Squares of differential operators for a position-dependent mass

(a) On the line, with p = −i d/dx, let H = 4px²p + p² + (1/2)x⁴ + 4x. Enclose E₀, the infimum of ⟨H⟩.
(b) As in (a), with H = 4px²p + p² + 6x⁴ + 4x.

Bounds are rounded outwards (lower ones down, upper ones up). Gaps and percentages come from the rounded numbers as printed.

(a) H is real, so take ψ real. Products are reduced by parts: ∫fψψ′ = −½∫f′ψ².

The squares
  (1/2)‖x²ψ − ψ′ − (5/4)ψ‖² = ⟨(1/2)p² + (1/2)x⁴ − (5/4)x² + x + 25/32⟩
  4‖xψ′‖² = ⟨4px²p⟩
  (1/2)‖ψ′ + (3/2)xψ + (7/4)ψ‖² = ⟨(1/2)p² + (9/8)x² + (21/8)x + 25/32⟩
  (1/8)‖xψ + (3/2)ψ‖² = ⟨(1/8)x² + (3/8)x + 9/32⟩
add up to ⟨H + 59/32⟩, so E₀ ≥ −59/32 > −1.85.

Mixing xψ′ into the squares does better:
  (1/2)‖x²ψ + (21/8)xψ′ + (3/8)ψ′ + (3/4)ψ‖² = ⟨(441/128)px²p + (63/64)pxp + (9/128)p² + (1/2)x⁴ − (51/16)x² − (3/8)x − 45/64⟩
  (71/128)‖xψ′ − (63/71)ψ′ − (136/71)xψ − (46/71)ψ‖² = ⟨(71/128)px²p − (63/64)pxp + (3969/9088)p² + (289/142)x² + (1989/568)x − 1593/4544⟩
  (35/71)‖ψ′ + (423/280)xψ + (33/56)ψ‖² = ⟨(35/71)p² + (178929/159040)x² + (13959/15904)x − 18243/31808⟩
  (61/2240)‖xψ − (5/61)ψ‖² = ⟨(61/2240)x² − (1/224)x + 5/27328⟩
These add up to ⟨H − 397/244⟩, so E₀ ≥ 397/244 > 1.62.

The state e^(−(x + 1/2)²/2) has ⟨px²p⟩ = 7/8, ⟨p²⟩ = 1/2, ⟨x⁴⟩ = 25/16 and ⟨x⟩ = −1/2, so E₀ ≤ 7/2 + 1/2 + 25/32 − 2 = 89/32 < 2.79.

So 1.62 ≤ E₀ ≤ 2.79, a gap of 29% of the height above the least value of H's Weyl symbol (3.98). Numerically (uncertified) E₀ ≈ 2.196. On the same scale the lower bounds −1.85 and 1.62 miss it by 102% and 14%, and the upper by 15%.

(b) The squares
  6‖x²ψ − (7/30)ψ′ − (4/15)ψ‖² = ⟨(49/150)p² + 6x⁴ − (16/5)x² + (14/5)x + 32/75⟩
  4‖xψ′‖² = ⟨4px²p⟩
  (101/150)‖ψ′ + (210/101)xψ + (34/101)ψ‖² = ⟨(101/150)p² + (294/101)x² + (476/505)x − 10027/7575⟩
  (146/505)‖xψ + (65/146)ψ‖² = ⟨(146/505)x² + (26/101)x + 845/14746⟩
add up to ⟨H − 613/730⟩, so E₀ ≥ 613/730 > 0.83.

Mixing xψ′ into the squares does better:
  6‖x²ψ + (4/5)xψ′ + (1/60)ψ′ + (13/60)ψ‖² = ⟨(96/25)px²p + (4/25)pxp + (1/600)p² + 6x⁴ − (59/5)x² − (1/5)x − 91/120⟩
  (4/25)‖xψ′ − (1/2)ψ′ − (5/2)xψ − (1/4)ψ‖² = ⟨(4/25)px²p − (4/25)pxp + (1/25)p² + x² + x − 3/20⟩
  (23/24)‖ψ′ + (384/115)xψ + (11/23)ψ‖² = ⟨(23/24)p² + (6144/575)x² + (352/115)x − 8227/2760⟩
  (66/575)‖xψ + (20/33)ψ‖² = ⟨(66/575)x² + (16/115)x + 32/759⟩
These add up to ⟨H − 2539/660⟩, so E₀ ≥ 2539/660 > 3.84.

The state e^(−5(x + 1/4)²/4) has ⟨px²p⟩ = 53/64, ⟨p²⟩ = 5/4, ⟨x⁴⟩ = 1273/6400 and ⟨x⟩ = −1/4, so E₀ ≤ 53/16 + 5/4 + 3819/3200 − 1 = 15219/3200 < 4.76.

So 3.84 ≤ E₀ ≤ 4.76, a gap of 23% of the height above the least value of H's Weyl symbol (4.05). Numerically (uncertified) E₀ ≈ 4.395. On the same scale the lower bounds 0.83 and 3.84 miss it by 88% and 14%, and the upper by 9.0%.